Casimir bounds for Mn₁₃ as a 13-site fragment of the simple cubic lattice

Sites 1, 3, 11, 13 are Mn⁴⁺ (s = 3/2); sites 2, 7, 12 are Mn³⁺ (s = 2); sites 4, 5, 6, 8, 9, 10 are Mn²⁺ (s = 5/2). H = Σ J Sᵢ·Sⱼ over 18 bonds (model values, cm⁻¹):
J = 60 on 1–2, 2–3, 11–12, 12–13
J = 10 on 2–5, 4–7, 6–7, 7–8, 7–10, 9–12
J = 8 on 1–4, 3–8, 6–11, 10–13
J = 1 on 4–5, 5–8, 6–9, 9–10
Bound E₀, the lowest of its 1.5×10⁹ energies, by splitting H into solvable pieces.

Bounds are rounded outwards (lower ones down, upper ones up). Gaps, the slack and its shares come from the printed numbers.

If H is a sum of pieces, E₀ is at least the sum of their lowest eigenvalues. S(A) sums the spins on the sites A, so S(A)² = Σ s(s+1) + 2Σ Sᵢ·Sⱼ. Two such spins of sizes a and b, coupled to c (written a ⊗ b → c), have S(A)·S(B) = [c(c+1) − a(a+1) − b(b+1)]/2. Images are under the 8 symmetries generated by (6 10)(11 13), (1 3)(4 8) and (1 11)(2 12)(3 13)(4 6)(5 9)(8 10).

Minimizing each bond, E₀ ≥ −4×60×(3/2)×(2 + 1) − 4×8×(3/2)×(5/2 + 1) − 6×10×2×(5/2 + 1) − 4×(5/2)×(5/2 + 1) = −1703. That would need S₇·S(4,6,8,10) = −4×7 = −28, below its minimum −22.

A star is a site with some of its neighbours. A linear program shares the couplings among stars:
  10 S₇·S(4,6,8,10) ≥ −10×2×(10 + 1) = −220
  10 S₂·S(1,3,5) ≥ −10×2×(11/2 + 1) = −130; likewise S₁₂·S(9,11,13)
  8 S₁·S(2,4) ≥ −8×(3/2)×(9/2 + 1) = −66; likewise S₃·S(2,8), S₁₁·S(6,12) and S₁₃·S(10,12)
  42 S₂·S(1,3) ≥ −42×2×(3 + 1) = −336; likewise S₁₂·S(11,13)
  S₅·S(4,8) ≥ −(5/2)×(5 + 1) = −15; likewise S₉·S(6,10)
Pairs in several pieces get their full J: 42 + 10 + 8 = 60 on 1–2 (and pairs equivalent by symmetry). So E₀ ≥ −220 − 2×130 − 4×66 − 2×336 − 2×15 = −1446. Bicliques such as S(1,5)·S(2,4) gain nothing.

Any state's mean energy bounds E₀ from above. A collinear state with 2, 4, 6, 8, 10, 12 down satisfies every bond and gives −4×180 − 6×50 − 4×30 − 4×6.25 = −1165. In a coupled state Sᵢ acts as gᵢS(A) (projection theorem), with g = 1 at first. Joining A to B adds the energy K times the product S(A)·S(B), where K = Σ J gᵢgⱼ over the bonds between them:
  Align S(1,3) to 3: g = 1/2.
  Align S(4,6,8,10) to 10: g = 1/4.
  Align S(5,7,9) to 7: g = 2/7 for s = 2 and 5/14 for s = 5/2.
  Align S(11,13) to 3: g = 1/2.
  S(11,13) with S₁₂, 3 ⊗ 2 → 1: product (2 − 12 − 6)/2 = −8, K = 2×60×(1/2) = 60, energy −480; g scales by (12 − 8)/2 = 2 and −1.
  S(1,3) with S₂, 3 ⊗ 2 → 1: product (2 − 12 − 6)/2 = −8, K = 2×60×(1/2) = 60, energy −480; g scales by (12 − 8)/2 = 2 and −1.
  S(1,2,3) with S(5,7,9), 1 ⊗ 7 → 8: product (72 − 2 − 56)/2 = 7, K = 10×(−1)×(5/14) = −25/7, energy −25; g scales by (2 + 7)/72 = 1/8 and 7/8.
  S(1,2,3,5,7,9) with S(4,6,8,10), 8 ⊗ 10 → 2: product (6 − 72 − 110)/2 = −88, K = 2×8×(1/8)×(1/4) + 4×1×(1/4)×(5/16) + 4×10×(1/4)×(1/4) = 3.3125, energy −291.5; g scales by (72 − 88)/6 = −8/3 and 11/3.
  S(1…10) with S(11,12,13), 2 ⊗ 1 → 1: product (2 − 6 − 2)/2 = −3, K = 2×8×(11/12) + 10×(−1)×(−5/6) = 23, energy −69.
So E₀ ≤ −2×480 − 25 − 291.5 − 69 = −1345.5, with S = 1.

method | certified E₀ | relative gap to −1390.1
18 bonds | ≥ −1703.0 | 23%
+ 47 stars | ≥ −1446.0 | 4.0%
+ 6 bicliques | ≥ −1446.0 | 4.0%
+ mixtures of S(A)², S(B)², S(A)·S(B) on pairs, ≤ 6 connected sites, stars or bicliques (0.2 s) | ≥ −1446.0 | 4.0%
SDP, ⟨O†O⟩ ≥ 0 for O linear in the spins (23 moments, <0.1 s) | ≥ −1791.5 | 29%
SDP, O quadratic (632 moments, 0.5 s) | ≥ −1392.4 | 0.17%
collinear | ≤ −1165.0 | 16%
coupled | ≤ −1345.5 | 3.2%
matrix-product state (80 multiplets kept, S = 1, 3 s) | ≤ −1390.1 | 0

Uncertified ⟨Sᵢ·Sⱼ⟩, averaged over images, in the matrix-product state (coupled state in brackets): −3.89 (−4.00) on 1–2, −3.79 (−2.75) on 1–4, −4.52 (−2.50) on 2–5, −7.06 (−6.88) on 4–5, −5.44 (−5.50) on 4–7. The last split's slack, −1390.1 + 1446 = 55.9, divides among its pieces by how far their means in that state (from unrounded correlations) exceed their minima:
piece | mean | minimum | share with images
42 S₂·S(1,3) | −326.5 | −336 | 34%
8 S₁·S(2,4) | −61.4 | −66 | 33%
10 S₂·S(1,3,5) | −122.9 | −130 | 25%
10 S₇·S(4,6,8,10) | −217.4 | −220 | 5%
S₅·S(4,8) | −14.12 | −15 | 3%